The anatomy of a DQG certificate for ethynylketene (C₄H₂O), (10e, 10o)

The model geometry is planar Cs, with these bond lengths in Å: C1–O 1.16; C1–C2 1.31; C2–C3 1.41; C3–C4 1.20; C2–H1 1.08; C4–H2 1.05. Angles: O–C1–C2 180°, C2–C3–C4 180°, C3–C4–H2 180°, C3–C2–C1 123°, H1–C2–C1 119°. H is the Coulomb Hamiltonian of 10 electrons in the 10 natural orbitals of a ¹A′ CASSCF/cc-pVDZ solution, with 12 inner orbitals (11 a′, 1 a″) kept full. This finite model is defined by its integrals in double precision, and its lower bounds say nothing about the continuum.

Orbitals (Cs labels; main atomic weights):
1 (a′): σ(C4–H2); H2 1s 42%, C4 2p 30%
2 (a″): π(C1–O); O 2p 81%, C1 2p 9%
3 (a′): in-plane π(C1–O); O 2p 68%, C1 2p 29%
4 (a″): π(C3–C4); C4 2p 54%, C3 2p 43%
5 (a′): in-plane π(C3–C4); C3 2p 49%, C4 2p 48%
6 (a′): in-plane π*(C3–C4); C4 2p 50%, C3 2p 45%
7 (a″): π*(C3–C4); C4 2p 44%, C3 2p 44%
8 (a′): in-plane π*(C1–O); C1 2p 59%, O 2p 26%
9 (a″): π*(C1–O, C1–C2); C1 2p 35%, C2 2p 21%, non-valence 26%
10 (a′): σ*(C4–H2); H2 1s 56%, C4 2s 26%

The determinant Φ with occupations |2222200000⟩ lies at −227.4110 hartree. E is H's lowest singlet eigenvalue, in millihartree (mEh) from there, and −E will be called the correlation energy. Which spin and symmetry blocks of the D, Q and G conditions carry the lower bound, and which squares hold its slack?

Energy bounds are rounded outwards (lower ones down, upper ones up). The gaps and percentages that follow come from the printed numbers, except the channels' shares in Φ and Ψ, which are rounded to add up to 100%.

⟨H⟩ is linear in the one- and two-electron density matrices (the moments), so its minimum under conditions that every state obeys is a lower bound, here certified in interval arithmetic. The minimizing moments are called the optimum. With annihilators a, occupations n = a†a and their total N, ⟨B†B⟩ ≥ 0 for any linear combination B of monomials aa (D), a†a† (Q) or a†a (G). The moments are spin-invariant, and obey the sum rules ⟨X(N − 10)⟩ = ⟨XS_z⟩ = 0 for X = 1 or a†a. So the 10 electrons form 15 singlet and 30 triplet pairs, as do the 10 holes. The singlet operators are P(p,q) = (a_p↑a_q↓ + a_q↑a_p↓)/√2, P(p,p) = a_p↑a_p↓ and C(p,q) = (a†_p↑a_q↑ + a†_p↓a_q↓)/√2, and the triplets are represented by R(p,q) = a_p↑a_q↑ and M(p,q) = a†_p↑a_q↓. Each condition thus splits into a singlet and a triplet channel, which are matrices with a row for each operator.

Full CI (9,772 ¹A′ functions) gives a state Ψ with the leading weights |2222200000⟩ 0.897, |2221111000⟩ 0.018, |2222020000⟩ 0.015, |2202200200⟩ 0.014, |2220202000⟩ 0.013, |2112200110⟩ 0.011 and occupations 1.981, 1.969, 1.951, 1.943, 1.940, 0.061, 0.060, 0.049, 0.028, 0.018. Ψ proves E ≤ −156.72 and is numerically exact, so a lower bound's gap to that is its own slack. DQG gives E ≥ −166.67 in 1.5 s, a gap of 9.95 mEh, or 6.3% of the correlation energy.

The multipliers found write H − L = Σ w B†B, with L the bound and w ≥ 0 in mEh, up to the sum rules and the spin average. So in Φ the squares add up to −L = 166.67 mEh. These are the largest, with the leading terms of each normalized B (all such details are uncertified).
block | terms of B that annihilate Φ | its other terms | w | ⟨B†B⟩ in Φ | product
G singlet A′ | 0.44 C(5,6) − 0.43 C(4,7) + 0.38 C(2,9) + … | −0.26 C(1,1) + 0.14 C(6,5) − 0.13 C(7,4) + 0.11 C(5,5) + 0.10 C(8,3) + … | 1029 | 0.057 | 58.7
G singlet A′ | 0.30 C(8,8) − 0.29 C(2,9) − 0.29 C(10,10) + … | 0.35 C(2,2) + 0.33 C(3,3) − 0.29 C(1,1) − 0.19 C(4,4) − 0.19 C(5,5) + … | 2269 | 0.012 | 27.2
G singlet A′ | 0.47 C(2,9) + 0.41 C(3,8) + 0.31 C(1,10) + … | −0.22 C(5,5) − 0.20 C(4,4) + 0.18 C(3,3) + 0.15 C(1,1) + 0.11 C(8,3) + … | 669 | 0.027 | 18.1
G singlet A′ | 0.79 C(1,10) + 0.26 C(10,10) + 0.23 C(5,6) + … | 0.24 C(1,1) − 0.10 C(3,3) + 0.09 C(10,1) − 0.09 C(7,4) + 0.08 C(6,5) + … | 590 | 0.025 | 14.8
That is 71% of the sum.

In Ψ they add up to the gap, and the bound would be exact if every B annihilated Ψ. These are the largest there.
block | terms of B that annihilate Φ | its other terms | w | ⟨B†B⟩ in Ψ | product
G singlet A′ | 0.44 C(5,6) − 0.43 C(4,7) + 0.38 C(2,9) + … | −0.26 C(1,1) + 0.14 C(6,5) − 0.13 C(7,4) + 0.11 C(5,5) + 0.10 C(8,3) + … | 1029 | 0.0012 | 1.23
G singlet A″ | 0.72 C(1,4) + 0.41 C(7,10) − 0.37 C(10,7) + … | none above 0.01 | 227 | 0.0034 | 0.772
G singlet A′ | 0.47 C(2,9) + 0.41 C(3,8) + 0.31 C(1,10) + … | −0.22 C(5,5) − 0.20 C(4,4) + 0.18 C(3,3) + 0.15 C(1,1) + 0.11 C(8,3) + … | 669 | 0.0011 | 0.736
G singlet A′ | 0.72 C(1,5) − 0.45 C(6,10) + 0.36 C(10,6) + … | 0.02 C(1,1) − 0.02 C(4,4) + … | 223 | 0.0034 | 0.758
That is 35% of the sum.

Each channel's share of those two sums, over all its squares before rounding, and the bound without it:
channel | rows | in Φ | in Ψ | E ≥ without it | factor on the gap
D singlet | 55 | 5% | 8% | −170.80 | ×1.42
D triplet | 45 | < 1% | 3% | −166.99 | ×1.03
Q singlet | 55 | 7% | 5% | −172.98 | ×1.63
Q triplet | 45 | < 1% | 1% | −167.32 | ×1.07
G singlet | 100 | 74% | 69% | −2873 | ×273
G triplet | 100 | 14% | 14% | −184.2 | ×2.76

Without the G singlet, the optimum violates G, for example on orbitals 1 [σ(C4–H2)], 8 [in-plane π*(C1–O)] and 10 [σ*(C4–H2)]. Take B₁ = n₁↑, B₂ = n₈↓ and B₃ = n₁₀↑.
rounded mean of | Ψ | optimum
B₁†B₁ = n₁↑ | 0.990 | 0.508
B₂†B₂ = n₈↓ | 0.025 | 0.496
B₃†B₃ = n₁₀↑ | 0.009 | 0.492
B₁†B₂ = n₁↑n₈↓ | 0.024 | 0.454
B₁†B₃ = n₁↑n₁₀↑ | 0.001 | 0.000
B₂†B₃ = n₈↓n₁₀↑ | 0.000 | 0.452
For B = B₁ − B₂ + B₃, the last column gives ⟨B†B⟩ = 0.508 + 0.496 + 0.492 − 2×0.454 + 2×0.000 − 2×0.452 = −0.316, against 0.978 in Ψ.

Without the G triplet, the optimum violates G, for example on orbitals 3 [in-plane π(C1–O)] and 8 [in-plane π*(C1–O)]. Take B₁ = a†₈↑a₈↓ and B₂ = a†₃↑a₃↓.
rounded mean of | Ψ | optimum
B₁†B₁ = (1−n₈↑)n₈↓ = n₈↓ − n₈↑n₈↓ | 0.009 | 0.001
B₂†B₂ = (1−n₃↑)n₃↓ = n₃↓ − n₃↑n₃↓ | 0.008 | 0.000
B₁†B₂ = a†₈↓a₈↑a†₃↑a₃↓ = a†₃↑a†₈↓a₈↑a₃↓ | −0.007 | −0.008
In the last column B₂ has a mean square of about zero, which by Cauchy–Schwarz leaves no room for such a cross term. For B = B₁ + B₂, ⟨B†B⟩ = 0.001 + 0.000 − 2×0.008 = −0.015, against 0.003 in Ψ.

Without the Q singlet, the optimum violates Q, for example on orbitals 1 [σ(C4–H2)], 5 [in-plane π(C3–C4)] and 6 [in-plane π*(C3–C4)]. Take B₁ = a†₆↑a†₆↓, B₂ = a†₅↑a†₅↓ and B₃ = a†₁↑a†₁↓.
rounded mean of | Ψ | optimum
B₁†B₁ = (1−n₆↑)(1−n₆↓) = 1 − n₆↑ − n₆↓ + n₆↑n₆↓ | 0.957 | 0.957
B₂†B₂ = (1−n₅↑)(1−n₅↓) = 1 − n₅↑ − n₅↓ + n₅↑n₅↓ | 0.018 | 0.016
B₃†B₃ = (1−n₁↑)(1−n₁↓) = 1 − n₁↑ − n₁↓ + n₁↑n₁↓ | 0.008 | 0.011
B₁†B₂ = a₆↓a₆↑a†₅↑a†₅↓ = a†₅↑a†₅↓a₆↓a₆↑ | −0.126 | −0.139
B₁†B₃ = a₆↓a₆↑a†₁↑a†₁↓ = a†₁↑a†₁↓a₆↓a₆↑ | −0.018 | −0.075
B₂†B₃ = a₅↓a₅↑a†₁↑a†₁↓ = a†₁↑a†₁↓a₅↓a₅↑ | 0.003 | −0.006
For B = B₁ + 4B₂ + 3B₃, the last column gives ⟨B†B⟩ = 0.957 + 16×0.016 + 9×0.011 − 8×0.139 − 6×0.075 − 24×0.006 = −0.394, against 0.273 in Ψ.

Without the D singlet, the optimum violates D, for example on orbitals 5 [in-plane π(C3–C4)], 6 [in-plane π*(C3–C4)] and 8 [in-plane π*(C1–O)]. Take B₁ = a₅↓a₅↑, B₂ = a₆↓a₆↑ and B₃ = a₈↓a₈↑.
rounded mean of | Ψ | optimum
B₁†B₁ = n₅↑n₅↓ | 0.958 | 0.956
B₂†B₂ = n₆↑n₆↓ | 0.018 | 0.019
B₃†B₃ = n₈↑n₈↓ | 0.016 | 0.016
B₁†B₂ = a†₅↑a†₅↓a₆↓a₆↑ | −0.126 | −0.141
B₁†B₃ = a†₅↑a†₅↓a₈↓a₈↑ | −0.005 | −0.015
B₂†B₃ = a†₆↑a†₆↓a₈↓a₈↑ | 0.001 | −0.014
For B = B₁ + 5B₂ + 3B₃, the last column gives ⟨B†B⟩ = 0.956 + 25×0.019 + 9×0.016 − 10×0.141 − 6×0.015 − 30×0.014 = −0.345, against 0.292 in Ψ.

Without the Q triplet, the optimum violates Q, for example on orbitals 4 [π(C3–C4)], 5 [in-plane π(C3–C4)], 6 [in-plane π*(C3–C4)], 7 [π*(C3–C4)], 8 [in-plane π*(C1–O)] and 9 [π*(C1–O, C1–C2)]. Take B₁ = a†₈↑a†₉↑, B₂ = a†₆↑a†₇↑ and B₃ = a†₄↑a†₅↑.
rounded mean of | Ψ | optimum
B₁†B₁ = (1−n₈↑)(1−n₉↑) = 1 − n₈↑ − n₉↑ + n₈↑n₉↑ | 0.9640 | 0.9600
B₂†B₂ = (1−n₆↑)(1−n₇↑) = 1 − n₆↑ − n₇↑ + n₆↑n₇↑ | 0.9435 | 0.9388
B₃†B₃ = (1−n₄↑)(1−n₅↑) = 1 − n₄↑ − n₅↑ + n₄↑n₅↑ | 0.0043 | 0.0039
B₁†B₂ = a₉↑a₈↑a†₆↑a†₇↑ = a†₆↑a†₇↑a₉↑a₈↑ | −0.0003 | −0.0015
B₁†B₃ = a₉↑a₈↑a†₄↑a†₅↑ = a†₄↑a†₅↑a₉↑a₈↑ | 0.0033 | 0.0279
B₂†B₃ = a₇↑a₆↑a†₄↑a†₅↑ = a†₄↑a†₅↑a₇↑a₆↑ | −0.0520 | −0.0603
For B = B₁ − 2B₂ − 26B₃, the last column gives ⟨B†B⟩ = 0.9600 + 4×0.9388 + 676×0.0039 + 4×0.0015 − 52×0.0279 − 104×0.0603 = −0.3644, against 2.0664 in Ψ.

Dropping a single symmetry block of G gives these lower bounds, and factors on the gap.
symmetry | rows | singlet | triplet
A′ | 52 | −2866 (×272) | −183.9 (×2.73)
A″ | 48 | −176.27 (×1.96) | −166.73 (×1.01)